Is Seidl's plan optimal for four electrons with a softened Coulomb repulsion?

On a continuous line, the unit cells from x = 0 to 13 have constant densities ρ = A 0.2, B 0.3, C 0.4, D 0.5, E 0.4, F 0.2, G 0.1, H 0.1, J 0.2, K 0.4, L 0.5, M 0.4, P 0.3. Pairs at distance d repel with w = 1/√(d² + 4). V is the least mean repulsion of any plan, a joint distribution of the 4 positions with density ρ.

Bounds on V are rounded outwards (lower ones down, upper ones up), and percentages come from the printed numbers. Numbers after “at least” are rounded down, and those after “within” up, as is the constant κ.

With ∫xρ = 26.7 and ∫x²ρ ≈ 239.13, the mean d² of a pair is at most (2/3)(239.13 − 712.89/4) ≈ 40.6, which would need a fixed centre of mass. As w is falling and convex in d², V ≥ 0.898.

The running totals of ρ are 0.2, 0.5, 0.9, 1.4, 1.8, 2, 2.1, 2.2, 2.4, 2.8, 3.3, 3.7, 4. Seidl's plan puts particles where they reach t, t + 1, t + 2 and t + 3, for t uniform in (0, 1), moving linearly through
t | positions | repulsion, at the unrounded positions
0 | 0, 3.2, 6, 10.4 | 1.149
0.1 | 0.5, 3.4, 7, 10.6 | 1.147
0.2 | 1, 3.6, 8, 10.8 | 1.174
0.3 | 1.33, 3.8, 8.5, 11 | 1.193
0.4 | 1.67, 4, 9, 11.25 | 1.210
0.5 | 2, 4.25, 9.25, 11.5 | 1.219
0.7 | 2.5, 4.75, 9.75, 12 | 1.219
0.8 | 2.75, 5, 10, 12.33 | 1.210
0.9 | 3, 5.5, 10.2, 12.67 | 1.193
1 | 3.2, 6, 10.4, 13 | 1.174
Integrating over t gives V ≤ 1.19385. The plan would be optimal if w were convex in d, but w is concave below d ≈ 1.41. The tangent at d = 2.55 stays under w down to 0, and using it on that stretch makes w convex and gives V ≥ 1.19283. The two differ because neighbours come within 2.25.

A plan on cell centres becomes a continuous one, with the same distances, when all particles slide together across their cells. This one gives V ≤ 1.213:
probability | cells | d | repulsion, rounded
0.1 | ADGL | 3, 6, 10, 3, 7, 4 | 0.2774 + 0.1581 + 0.0981 + 0.2774 + 0.1374 + 0.2236 = 1.1720
0.1 | ADHL | 3, 7, 10, 4, 7, 3 | 0.2774 + 0.1374 + 0.0981 + 0.2236 + 0.1374 + 0.2774 = 1.1513
0.1 | BDJL | 2, 7, 9, 5, 7, 2 | 0.3536 + 0.1374 + 0.1085 + 0.1857 + 0.1374 + 0.3536 = 1.2762
0.1 | BDJM | 2, 7, 10, 5, 8, 3 | 0.3536 + 0.1374 + 0.0981 + 0.1857 + 0.1213 + 0.2774 = 1.1735
0.1 | BEKM | 3, 8, 10, 5, 7, 2 | 0.2774 + 0.1213 + 0.0981 + 0.1857 + 0.1374 + 0.3536 = 1.1735
0.2 | CEKM | 2, 7, 9, 5, 7, 2 | 0.3536 + 0.1374 + 0.1085 + 0.1857 + 0.1374 + 0.3536 = 1.2762
0.1 | CEKP | 2, 7, 10, 5, 8, 3 | 0.3536 + 0.1374 + 0.0981 + 0.1857 + 0.1213 + 0.2774 = 1.1735
0.1 | CFLP | 3, 8, 10, 5, 7, 2 | 0.2774 + 0.1213 + 0.0981 + 0.1857 + 0.1374 + 0.3536 = 1.1735
0.1 | DFLP | 2, 7, 9, 5, 7, 2 | 0.3536 + 0.1374 + 0.1085 + 0.1857 + 0.1374 + 0.3536 = 1.2762

For a lower bound, take any plan and round each coordinate up or down at random, independently and without bias, to a mesh of spacing h. That adds a variance of h²/6 on average, so if w″ ≤ κ the repulsion rises by at most κh²/6 for each pair, or κh² in all. Here w″ peaks at d² = 6, and κ = 0.0253 suffices. Whatever the plan, each cell's weight goes equally to its ends, giving node occupations m. So for any potential u on the nodes, the rounded plan costs at least the mesh bound, Σmu + min(repulsion − Σu), minimized over all their configurations. For h = 1, with an optimal u rounded:
x = 0, 1, 2, 3, 4, 5, 6, 7, 8, 9, 10, 11, 12, 13: m = 0.1, 0.25, 0.35, 0.45, 0.45, 0.3, 0.15, 0.1, 0.15, 0.3, 0.45, 0.45, 0.35, 0.15; u = 0.021, 0.126, 0.229, 0.332, 0.325, 0.303, 0.281, 0.244, 0.224, 0.246, 0.268, 0.205, 0.103, 0
Rounded down, Σmu is 0.9231 and the minimum is 0.2698, with particles at 0, 3, 6 and 10.

Finer meshes, with upper bounds from sliding plans across cells of side h (the best of which stands for V in gap/V), give
h | nodes | mesh bound | κh², rounded up | V ≥ | V ≤ | gap/V | time
1 | 14 | 1.192 | 0.026 | 1.166 | 1.213 | 3.9% | 0.03 s
1/2 | 27 | 1.1939 | 0.0064 | 1.1875 | 1.1981 | 0.89% | 0.06 s
1/4 | 53 | 1.19374 | 0.00159 | 1.19215 | 1.19474 | 0.22% | 0.4 s
1/8 | 105 | 1.19382 | 0.00040 | 1.19342 | 1.19408 | 0.055% | 4 s

The best of these bounds are 1.19342 ≤ V ≤ 1.19385, so Seidl's plan is within 0.037%, but not proved optimal. Changing the range in w = 1/√(d² + s), and taking the better of the mesh h = 1/8 and the bounds from Seidl's plan:
s | V ≥ | V ≤ | Seidl's plan | which is
0.25 | 1.3881 | 1.3882 | 1.3882 | optimal, as the tangent at d = 0.64 leaves w unchanged at all its distances
1 | 1.3380 | 1.3381 | 1.3381 | optimal, as the tangent at d = 1.28 leaves w unchanged at all its distances
9 | 1.04737 | 1.04760 | 1.04890 | too high by at least 0.12%
36 | 0.73617 | 0.73623 | 0.74078 | too high by at least 0.61%